Quantum Max Cut on a graph with 10 vertices and 17 edges

On 10 qubits, hᵢⱼ = (1 − SWAPᵢⱼ)/2 projects on a singlet. Bound the top eigenvalue λ of Σ hᵢⱼ over the 17 edges 1–2, 1–3, 1–7, 2–3, 2–4, 3–4, 3–10, 4–5, 4–9, 5–6, 5–8, 6–7, 6–8, 7–8, 7–10, 8–9, 9–10.

Bounds are rounded outwards (lower ones down, upper ones up). Percentages come from the printed bounds, and the share of λ that the matching achieves is rounded down.

Any state's score bounds λ from below. A maximum cut, {1,4,6,8,10} | {2,3,5,7,9}, misses 2–3, 6–8, and scores 15/2 as a product state. Singlets on the matching 1–2, 3–10, 4–9, 5–8, 6–7 leave 1/4 on the other edges, and score 5 + 12/4 = 8.

From above, a star of d edges has Σh ≤ (d+1)/2, so the positive parts of 2⟨h⟩ − 1 form a fractional matching. Its dual, yᵢ + yⱼ ≥ 1 with y = 1/2 on every vertex, gives λ ≤ (17 + 5)/2 = 11.

Squares of Hermitian operators are nonnegative, and expand by h² = h and {hᵢⱼ, hᵢₖ} = (hᵢⱼ + hᵢₖ − hⱼₖ)/2. Images are under (1 5)(2 6)(3 8)(4 7)(9 10).
  (7 − 5h₁,₂ − 3(h₁,₃ + h₁,₇))² = 49 − 30h₁,₂ − 21(h₁,₃ + h₁,₇) − 7.5(h₂,₃ + h₂,₇) − 4.5h₃,₇, weight 10, 2 images
  (3 − (h₁,₃ + h₃,₄) − 2h₃,₁₀)² = 9 − 3.5(h₁,₃ + h₃,₄) − 6h₃,₁₀ − 0.5h₁,₄ − (h₁,₁₀ + h₄,₁₀), weight 27, 2 images
  (5 − 2(h₁,₇ + h₇,₈) − 3h₆,₇ − h₇,₁₀)² = 25 − 10(h₁,₇ + h₇,₈) − 13.5h₆,₇ − 5.5h₇,₁₀ − 3(h₁,₆ + h₆,₈) − 2h₁,₈ − (h₁,₁₀ + h₈,₁₀) − 1.5h₆,₁₀, weight 28, 2 images
  (8 − 3h₁,₇ − 4(h₆,₇ + h₇,₈) − 2h₇,₁₀)² = 64 − 24h₁,₇ − 30(h₆,₇ + h₇,₈) − 17h₇,₁₀ − 6(h₁,₆ + h₁,₈) − 3h₁,₁₀ − 8h₆,₈ − 4(h₆,₁₀ + h₈,₁₀), weight 18, 2 images
  (8 − 6h₃,₁₀ − 3(h₇,₁₀ + h₉,₁₀))² = 64 − 42h₃,₁₀ − 25.5(h₇,₁₀ + h₉,₁₀) − 9(h₃,₇ + h₃,₉) − 4.5h₇,₉, weight 18, 2 images
  (3 − 2(h₁,₂ + h₁,₃ + h₂,₃))² = 9 − 6(h₁,₂ + h₁,₃ + h₂,₃), weight 103, 2 images
The weighted sum is ≥ 0, with constant 2×10×49 + 2×27×9 + 2×28×25 + 2×18×64 + 2×18×64 + 2×103×9 = 9328. Dropping non-edges, each coefficient of −h should reach 919:
  1–2, 5–6: 10×30 + 103×6 = 918, short by 1 each
  1–3, 5–8: 10×21 + 27×3.5 + 103×6 = 922.5
  1–7, 4–5: 10×21 + 28×10 + 18×24 = 922
  2–3, 6–8: 10×7.5 + 28×3 + 18×8 + 103×6 = 921
  2–4, 6–7: 28×13.5 + 18×30 = 918, short by 1 each
  3–4, 7–8: 27×3.5 + 28×10 + 18×30 = 914.5, short by 4.5 each
  3–10, 8–9: 27×6 + 18×42 = 918, short by 1 each
  4–9, 7–10: 28×5.5 + 18×17 + 18×25.5 = 919
  9–10: 2×18×25.5 = 918, short by 1
Since h ≤ 1, λ ≤ (9328 + 16)/919 < 10.1676.

Diagonalization certifies 9.63501 ≤ λ ≤ 9.63502. Measured from the lower end, the stars are 14% off and these squares 5.5%. At level k of a hierarchy, a semidefinite program finds the best sum of squares of degree-k polynomials in Paulis or swaps:
  Pauli level 1 (25 moments): λ ≤ 14.0001, 45% off
  swap level 1 (355 moments): λ ≤ 9.7365, 1.1% off
  Pauli level 2 (355 moments, 0.2 s): λ ≤ 9.6722, 0.39% off
  swap level 1 plus products of two edges (1513 moments, 4 s): λ ≤ 9.63502, <0.001% off

Uncertified ⟨h⟩ at swap level 1 (in brackets, the top eigenstate), for one edge of each symmetry class: 0.76 (0.77) on 1–2, 0.59 (0.60) on 1–3, 0.56 (0.55) on 1–7, 0.08 (0.04) on 2–3, 0.67 (0.65) on 2–4, 0.58 (0.61) on 3–4, 0.72 (0.71) on 3–10, 0.58 (0.58) on 4–9, 0.64 (0.64) on 9–10.

Total spin 5 scores 0. For each lower total spin S, the top eigenvalue, and its bound from swap level 1 with ⟨hS²⟩ = S(S+1)⟨h⟩ imposed:
  S = 4, irrep [9,1], dimension 10 − 1 = 9: 3.229; bound 3.241
  S = 3, irrep [8,2], dimension 45 − 10 = 35: 5.945; bound 6.088
  S = 2, irrep [7,3], dimension 120 − 45 = 75: 7.850; bound 8.053
  S = 1, irrep [6,4], dimension 210 − 120 = 90: 9.079; bound 9.261
  S = 0, irrep [5,5], dimension 252 − 210 = 42: 9.635; bound 9.736
Only S = 0 has a bound reaching λ.

By the printed squares alone, the matching achieves 8/10.1676 ≥ 78.6% of λ.